A waveguide of width 3 with two bulges

x | 0 | 6 | 8 | 14 | 20 | 24
ceiling | 3 | 4 | 6 | 5 | 6 | 3
floor | 0 | 0 | 0 | 0 | 0 | 0

Two hard walls run straight between these heights, and level beyond them. Bound the eigenvalues λₙ of −∇² below the continuum.

Bounds are rounded outwards (lower ones down, upper ones up), and all levels with the potential V are rounded down. Gaps and percentages come from the printed numbers.

The continuum's edge is π²/9 = 1.096623. A cross-section of width w costs at least V = π²/w², so the lowest level of −f″ + Vf is a lower bound. Trial states f(x) times the local transverse ground state instead see W = V + (π²(a² + ab + b²)/3 + (a − b)²/4)/w², where a and b are the floor's and ceiling's slopes. So every level of −f″ + Wf is an upper bound (Born–Huang).

x | w | a, b | Ww²
0 to 6 | 3 to 4 | 0, 1/6 | 109π²/108 + 1/144 = 9.968
6 to 8 | 4 to 6 | 0, 1 | 4π²/3 + 1/4 = 13.41
8 to 14 | 6 to 5 | 0, −1/6 | 109π²/108 + 1/144 = 9.968
14 to 20 | 5 to 6 | 0, 1/6 | 109π²/108 + 1/144 = 9.968
20 to 24 | 6 to 3 | 0, −3/4 | 19π²/16 + 9/64 = 11.86

At the energy edge − κ², the solution that decays on the left starts with f′/f = κ. By Sturm, a level lies lower exactly if f has a node or ends with f′/f < −κ. In unit steps, integrate with each step's least V at κ = 0.87, and with its largest W at κ = 0.83. The integration carries unrounded values.

to x | w there | least V | f′/f | largest W | f′/f
1 | 19/6 | 0.984 | 0.816 | 1.108 | 0.835
2 | 10/3 | 0.888 | 0.757 | 0.994 | 0.780
3 | 7/2 | 0.806 | 0.701 | 0.897 | 0.719
4 | 11/3 | 0.734 | 0.648 | 0.814 | 0.659
5 | 23/6 | 0.672 | 0.598 | 0.741 | 0.602
6 | 4 | 0.617 | 0.550 | 0.678 | 0.548
7 | 5 | 0.395 | 0.392 | 0.838 | 0.625
8 | 6 | 0.274 | 0.232 | 0.536 | 0.468
9 | 35/6 | 0.274 | 0.133 | 0.293 | 0.234
10 | 17/3 | 0.290 | 0.073 | 0.310 | 0.108
11 | 11/2 | 0.307 | 0.038 | 0.330 | 0.025
12 | 16/3 | 0.326 | 0.023 | 0.350 | −0.033
13 | 31/6 | 0.347 | 0.030 | 0.373 | −0.070
14 | 5 | 0.370 | 0.058 | 0.399 | −0.085
15 | 31/6 | 0.370 | 0.083 | 0.399 | −0.103
16 | 16/3 | 0.347 | 0.083 | 0.373 | −0.153
17 | 11/2 | 0.326 | 0.064 | 0.350 | −0.251
18 | 17/3 | 0.307 | 0.030 | 0.330 | −0.446
19 | 35/6 | 0.290 | −0.020 | 0.310 | −1.015
20 | 6 | 0.274 | −0.089 | 0.293 | node
21 | 21/4 | 0.274 | −0.172 | 0.430 | –
22 | 9/2 | 0.358 | −0.185 | 0.586 | –
23 | 15/4 | 0.487 | −0.054 | 0.843 | –
24 | 3 | 0.702 | 0.283 | 1.318 | –

The first ends above −0.87 with no node, so no level is below 0.3397. The second has a node, so λ₁ ≤ 0.4078. These and finer steps give these levels, where with V only the first is a bound:

step | levels with V | with W
1 | 0.3481, 0.4030, 0.5464, 0.7019, 0.8625, 0.9958 | 0.3902, 0.4722, 0.6539, 0.8384, 0.9688
1/4 | 0.3591, 0.4181, 0.5687, 0.7297, 0.8897, 1.0237 | 0.3782, 0.4531, 0.6238, 0.7981, 0.9365, 1.0778
1/32 | 0.3625, 0.4230, 0.5758, 0.7385, 0.8981, 1.0324 | 0.3748, 0.4480, 0.6158, 0.7872, 0.9274, 1.0680

Cutting off a lead 1.5 widths down with a Robin wall of coefficient κ leaves a tail that costs at least its threshold minus κ². So λₙ is at least the smaller of that and the cut region's n-th level, which finite elements bound by Lehmann–Goerisch. The same functions, with tails that decay at the rate κ, give upper bounds. Binding is the edge minus the upper bound.

n | κ | lower | upper | binding/edge | gap/binding
1 | 0.8516 | 0.371084 | 0.371085 | 66.2% | 0.00014%
2 | 0.8101 | 0.440162 | 0.440163 | 59.9% | 0.00015%
3 | 0.703 | 0.602254 | 0.602256 | 45.1% | 0.00040%
4 | 0.5733 | 0.767778 | 0.767780 | 30.0% | 0.00061%
5 | 0.4323 | 0.909685 | 0.909686 | 17.0% | 0.00053%
6 | 0.2235 | 1.04663 | 1.04664 | 4.56% | 0.020%

Neumann cuts at x = 0 and 24 leave level 7 at or above 1.164, so exactly six levels lie below the edge. Of the binding energies of the first six, in steps of 1/32, V gives 101%, 103%, 105%, 109%, 106% and 128%, and W gives 99%, 99%, 97%, 94%, 91% and 57%.